A Peierls distortion of the attractive Hubbard model on the stub chain at n = 1

Spin-½ electrons move on an infinite one-dimensional lattice with sites A, B, C, D, E and F in each cell. Each cell's bonds, with the far end's cell offset in brackets, are of two types:
  α (backbone): A–B, B–D, D–E, E–A(1), with t = 1
  β (stubs): A–C, D–F, with t = 1.5
Coordination numbers are 3 for A and D, 2 for B and E, and 1 for C and F.

  H = −Σ_bonds t T_ij + Σ_sites (U/2) q_i²,

with T_ij = Σ_σ (c†_iσ c_jσ + h.c.) and q_i = n_i − 1. Here U = −8. There is n = 1 electron per site, and e is the ground-state energy per site. A static distortion multiplies t by 1 + u on A–B and B–D, and by 1 − u on D–E and E–A(1), at an elastic cost Ku² per site, with |u| ≤ 1. For which K does the minimum of Φ = e(u) + Ku² provably lie at u ≠ 0, and where?

Bounds on e, Φ and |u| are rounded outwards (lower ones down, upper ones up), and the limits on K down. Gaps come from the printed numbers.

Lower bounds come from Anderson's argument. In a symmetry-averaged state equivalent terms have equal means, so one cell of H has the same mean as any cluster operator h with the same total coefficient for each type of term. That mean is at least the lowest level of h over all particle numbers. The equivalent sites are A ~ D, B ~ E and C ~ F. At u ≠ 0 only the symmetries that keep the distortion count, so some types split. The coefficients are optimized on the sites B0 D0 E0 F0, and then on B0 D0 E0 F0 A1 B1 C1, in 0.3 s a point. Sites are named by position, so B1 is site B of cell 1. Upper bounds are from matrix-product states of bond dimension up to 56. The gap between the two is given relative to the energy 0.451 that the undistorted trial state gains over uncorrelated sites, filled at random so as to minimize just the on-site terms. At u = 0 these have energy −4.000.

At u = 0, with sites numbered from 1 as listed, the coefficients on four sites round to
  h = −4(T_12 + T_23)/2 − 3 T_24 − 8 q_2² − 8(q_1² + q_3²)/2 − 8 q_4².
With 0, 1, 2, … electrons the lowest levels are about −24.00, −21.85, −27.027, −23.76, −27.027, −23.76, −27.027, −21.85, −24.00. The proved minimum gives e ≥ −27.0266/6 ≥ −4.505.

At u = 0.5, the coefficients on four sites round to
  h = −3 T_12 − T_23 − 3 T_24 − 8 q_2² − 4 q_1² − 8 q_4² − 4 q_3².
The levels are about −24.00, −22.14, −27.513, −24.06, −27.513, −24.06, −27.513, −22.14, −24.00. The proved minimum gives e ≥ −27.5133/6 ≥ −4.586.

The table's other lower bounds, including all those on 7 sites, come from separate certificates that are not shown. Unless stated otherwise, what follows uses the better lower bound in each row.
u | lower bound, 4 sites | lower bound, 7 sites | upper bound | gap
0 | −4.505 | −4.457 | −4.451 | 1.3%
0.1 | −4.508 | −4.488 | – | –
0.2 | −4.518 | −4.503 | −4.459 | 9.8%
0.3 | −4.535 | −4.524 | −4.469 | 12%
0.4 | −4.558 | −4.550 | −4.483 | 15%
0.5 | −4.586 | −4.581 | −4.501 | 18%
0.6 | −4.619 | −4.616 | −4.522 | 21%
0.8 | −4.698 | −4.698 | −4.573 | 28%
1 | −4.792 | −4.792 | – | –

The lattice distorts if some trial state has Φ below the lower bound at u = 0:
  u = 0.2: (−4.457 + 4.459)/0.2² proves it for K < 0.050
  u = 0.3: (−4.457 + 4.469)/0.3² proves it for K < 0.133
  u = 0.4: (−4.457 + 4.483)/0.4² proves it for K < 0.162
  u = 0.5: (−4.457 + 4.501)/0.5² proves it for K < 0.176
  u = 0.6: (−4.457 + 4.522)/0.6² proves it for K < 0.180
  u = 0.8: (−4.457 + 4.573)/0.8² proves it for K < 0.181
So u ≠ 0 for every K < 0.181. The bound from four sites would reach K < 0.106. If the trial energy at u = 0 were exact, the limit would be 0.200.

A symmetry reverses u, and e is concave in u since H is linear in it. So between grid points e lies above the chords of the lower bounds. At K = 0.15 the best trial state has Φ ≤ −4.573 + 0.15 × 0.8² ≤ −4.477.
range of u | slope of the chord | Φ is at least | verdict
0 to 0.1 | −0.31 | −4.487 | possible
0.1 to 0.2 | −0.15 | −4.497 | possible
0.2 to 0.3 | −0.21 | −4.511 | possible
0.3 to 0.4 | −0.26 | −4.526 | possible
0.4 to 0.5 | −0.31 | −4.544 | possible
0.5 to 0.6 | −0.35 | −4.562 | possible
0.6 to 0.8 | −0.41 | −4.602 | possible
0.8 to 1 | −0.47 | −4.642 | possible
Solving for the crossings, and rounding outwards, leaves 0.06 ≤ |u| ≤ 1.

At K = 0.1, u = 0.8 gives Φ ≤ −4.509, which leaves 0.26 ≤ |u| ≤ 1. At K = 0.3, u = 0 gives Φ ≤ −4.451, which leaves every u. At K = 0.9, u = 0 gives Φ ≤ −4.451, which leaves |u| ≤ 0.28.